Weighted clusters for the spin-1/2 Heisenberg model in a field on a bond-depleted simple cubic lattice, J = (1, 0.8), h = 1.5

Spins 1/2 sit on an infinite simple cubic lattice with 1/4 of its bonds removed. Its 3D cell has four sites (A, B1 to B3), and B1(0,1,1) is B1 shifted by (0,1,1) cells. Each cell's nine bonds form two symmetry classes:
class 1, J₁ = 1: A–B1, A–B1(0,1,1), A–B2, A–B2(−1,−1,0), A–B3(−1,0,0), A–B3(0,0,1) (making separate nets)
class 2, J₂ = 0.8: B1–B2(0,−1,0), B1–B3, B2–B3 (making chains)
H = Σ J Sᵢ·Sⱼ − h Σ Sᶻᵢ counts each bond once, with h = 1.5 and ħ = 1. Bound the ground-state energy per site, e.

Bounds are rounded outwards (lower ones down, upper ones up), and the levels in the term-by-term sum down. Unless stated otherwise, gaps and percentages come from the printed numbers.

Let c₁, c₂ be the means of ⟨S·S⟩ over each class and m(A), m(B) those of ⟨Sᶻ⟩ over each letter's sites. Then e = 1.5 c₁ + 0.6 c₂ − 0.375 m(A) − 1.125 m(B). Let each bond take the field 0.25 |J| from an A site and (5/12)|J| from a B site. One bond splits by its total Sᶻ, with levels −0.25 ± √(0.5² + (1/12)²), −1/12, 7/12 in class 1; −0.6, 0.2, −2/15, 8/15 in class 2. Term by term, e ≥ −(3/2) × 0.7569 − (3/4) × 0.6 > −1.5854.

Any state bounds e from above. These repeat a unit along the given cell vectors, perhaps with commuting or disjoint gates on top, so that interval arithmetic can evaluate them on the infinite lattice.
optimized unit | repeated by | e ≤
eight unentangled spins | (1,1,0) (1,0,1) (0,1,1) | −0.6824
eight spins with 18 commuting gates exp(−iθSᶻSᶻ), one a bond, in local axes | (1,1,0) (1,0,1) (0,1,1) | −0.7772
one 16-site cluster | (1,1,2) (1,−1,0) (0,1,−1) | −0.7445
one 16-site cluster joined by three 4-site and one 3-site gate | (2,2,0) (1,0,1) (0,1,1) | −0.7809

For Anderson's cluster bound, spread one cell's total couplings, 6 for c₁, 2.4 for c₂, −1.5 for m(A) and −4.5 for m(B), over the matching terms in a cluster, to make an operator W. Averaged over its symmetry copies, ⟨W⟩ = 4e in the ground state, so e ≥ λ/4 for its lowest eigenvalue λ. The weights can be tuned, and other terms added with weights that cancel over equivalent places, since neither changes that average. These are six of 50 clusters tried with tuned weights, each the best trade-off of bound and simplicity in its size range, except III, picked as a weaker contrast:
I, B1 with its four neighbours: B1, A, A(0,−1,−1), B3, B2(0,−1,0)
II, A with five of its six neighbours and one further site: A, B1, B1(0,1,1), B2(−1,−1,0), B2, B3(−1,0,0), B1(−1,0,0)
III, a hexagon with two of its 16 neighbours: A, B1, B2(0,−1,0), A(0,−1,0), B1(0,0,1), B3(0,0,1), B2(−1,−1,0), B3(−1,−1,0)
IV, a class-1 bond with seven of its eight neighbours: A, B1, B2, B3, B2(−1,−1,0), B2(0,−1,0), B3(−1,0,0), B3(0,0,1), B1(0,1,1)
V, a square with eight of its ten neighbours: A, B1, B3, B2, B1(0,1,0), B2(0,−1,0), B3(−1,0,0), B3(0,0,1), A(1,1,0), A(0,−1,−1), B1(0,1,1), B2(−1,−1,0)
VI, a square with its ten neighbours: A, B1, B3, B2, A(1,0,0), A(0,0,−1), B1(0,1,0), B2(0,−1,0), B3(−1,0,0), B3(0,0,1), A(1,1,0), A(0,−1,−1), B1(0,1,1), B2(−1,−1,0)

The table has certified lower bounds on e, with the number of free weights in brackets. The gap is from a row's best bound to the best trial state's energy, relative to that energy's magnitude, 0.7809.
cluster | sites | bonds by class | equal weights | tuned weights | added pair terms | added three-site terms | gap | seconds
I | 5 | 2+2 | −1.2654 | −0.9497 (1) | none free | none free | 22% | 0.2
II | 7 | 5+2 | −1.0341 | −0.8942 (10) | −0.8902 (34) | −0.8854 (105) | 13% | 1
III | 8 | 6+3 | −0.9543 | none free | none free | none free | 22% | 0.1
IV | 9 | 6+3 | −0.9558 | −0.8570 (14) | −0.8461 (56) | −0.8428 (216) | 7.9% | 14
V | 12 | 8+4 | −1.0639 | −0.8408 (9) | −0.8273 (33) | −0.8239 (104) | 5.5% | 48
VI | 14 | 12+4 | −1.0177 | −0.8326 (12) | −0.8196 (50) | not run | 5.0% | 39
On VI, tuned weights close 78% of the gap from −1.0177 and added pair terms 5.5%. The 7 sites of II beat the 8 of III by 0.0689.

Number the sites of VI from 1 to 14. Each row's terms share its weight evenly.
for | terms | equal weight | mean in a ground state of that W | tuned weight
c₁ | 1–2, 1–4 | 1 | −0.213 | 2.16
c₁ | 1–9, 1–10 | 1 | −0.329 | 1.36
c₁ | 1–13, 1–14 | 1 | −0.329 | 1.36
c₁ | 2–12, 4–11 | 1 | −0.210 | 0.56
c₁ | 3–5, 3–6 | 1 | −0.348 | 0.49
c₁ | 5–8, 6–7 | 1 | −0.423 | 0.07
c₂ | 2–3, 3–4 | 1.2 | −0.316 | 1.59
c₂ | 2–8, 4–7 | 1.2 | −0.390 | 0.81
m(A) | 1 | −0.3 | −0.305 | −1.26
m(A) | 5, 6 | −0.6 | 0.095 | −0.12
m(A) | 11, 12 | −0.6 | 0.377 | −0.12
m(B) | 2, 4 | −1 | 0.097 | −2.39
m(B) | 3 | −0.5 | 0.052 | −1.18
m(B) | 7, 8 | −1 | 0.128 | −0.45
m(B) | 9, 10 | −1 | 0.465 | −0.24
m(B) | 13, 14 | −1 | 0.465 | −0.24
Equal weights let m(B) be 0.052 on site 3 but 0.465 on the equivalent site 9. Tuning gives these two terms the weights −1.2 and −0.12, and both means become 0.241 in a mixture of the tuned W's lowest states. For total Sᶻ = 0, 1, 2, 3, 4, W's lowest levels are −3.2907, −3.3278, −3.3302, −3.2961, −3.2216, and no other sector goes below the least of them. With these rounded weights, interval Cholesky factorization proves W ≥ −3.3302, so e ≥ −0.8326.

That optimum still tells apart operators that the lattice makes equivalent. Added terms equalize the sets (a), (b) and (c) in turn, each the best of up to four tried, using five of the 38 further free weights.
set | added terms | mean just before its turn | weight
(a) | SˣSˣ + SʸSʸ on 1–3 | 0.161 | −0.42
(a) | SˣSˣ + SʸSʸ on 2–5, 4–6 | 0.199 | 0.21
(a) | SˣSˣ + SʸSʸ on 7–11, 8–12 | 0.242 | 0.21
(b) | SˣSˣ + SʸSʸ on 1–5, 1–6 | −0.192 | 0.18
(b) | SˣSˣ + SʸSʸ on 5–12, 6–11 | −0.252 | −0.18
(c) | SˣSˣ + SʸSʸ on 2–4 | 0.168 | −0.37
(c) | SˣSˣ + SʸSʸ on 3–7, 3–8 | 0.180 | 0.1
(c) | SˣSˣ + SʸSʸ on 9–14, 10–13 | 0.198 | 0.27
The 16 earlier weights are now 2.06, 1.36, 1.36, 0.63, 0.54, 0.05, 1.46, 0.94, −1.17, −0.15, −0.18, −2.45, −1.14, −0.47, −0.22, −0.22. With this rounding, W ≥ −3.3059, so e ≥ −0.8265, a gain of 0.0061. With unrounded weights, the three steps bring 64%, 18% and 18% of the gain. The table's −0.8196 comes from a separate certificate, with all 50 free weights tuned to seven decimals.

The best lower bound is the table's entry for VI with added pair terms, whose certificate isn't printed. So −0.8196 ≤ e ≤ −0.7809, which is 0.0985 to 0.1372 below the unentangled state's −0.6824. Diagonalizing 16 sites with periods (1,1,2) (1,−1,0) (0,1,−1) gives an uncertified −0.8132.
uncertified mean | optimum of cluster VI | best trial state | difference × coefficient in e
c₁ | −0.3059 | −0.2911 | 0.0222
c₂ | −0.1741 | −0.1286 | 0.0273
m(A) | −0.0463 | −0.0650 | 0.0070
m(B) | 0.2433 | 0.2591 | −0.0178
The last column adds up to 0.0387, which is cluster VI's gap.

Retuning cluster V, without added terms, at other values of h gives these bounds, beside its uncertified means:
h | e ≥ | c₁ | c₂ | m(A) | m(B)
0 | −0.7314 | −0.33 | −0.40 | 0.00 | 0.00
0.5 | −0.7387 | −0.32 | −0.39 | 0.002 | 0.05
1 | −0.7744 | −0.32 | −0.34 | −0.01 | 0.13
2 | −0.9383 | −0.30 | −0.04 | −0.08 | 0.34
2.5 | −1.0620 | −0.29 | 0.01 | −0.08 | 0.36
3.5 | −1.3489 | −0.15 | 0.07 | 0.11 | 0.41
Used as a trial state at another h, the original ground state has energy e + (−0.25 m(A) − 0.75 m(B))(h − 1.5), which can't be below that row's bound. Since e ≤ −0.7809, h = 2.5 gives 0.25 m(A) + 0.75 m(B) ≤ (−1.0620 + 0.7809)/(−1) ≤ 0.282 and h = 0.5 gives 0.25 m(A) + 0.75 m(B) ≥ (−0.7387 + 0.7809)/1 ≥ 0.042.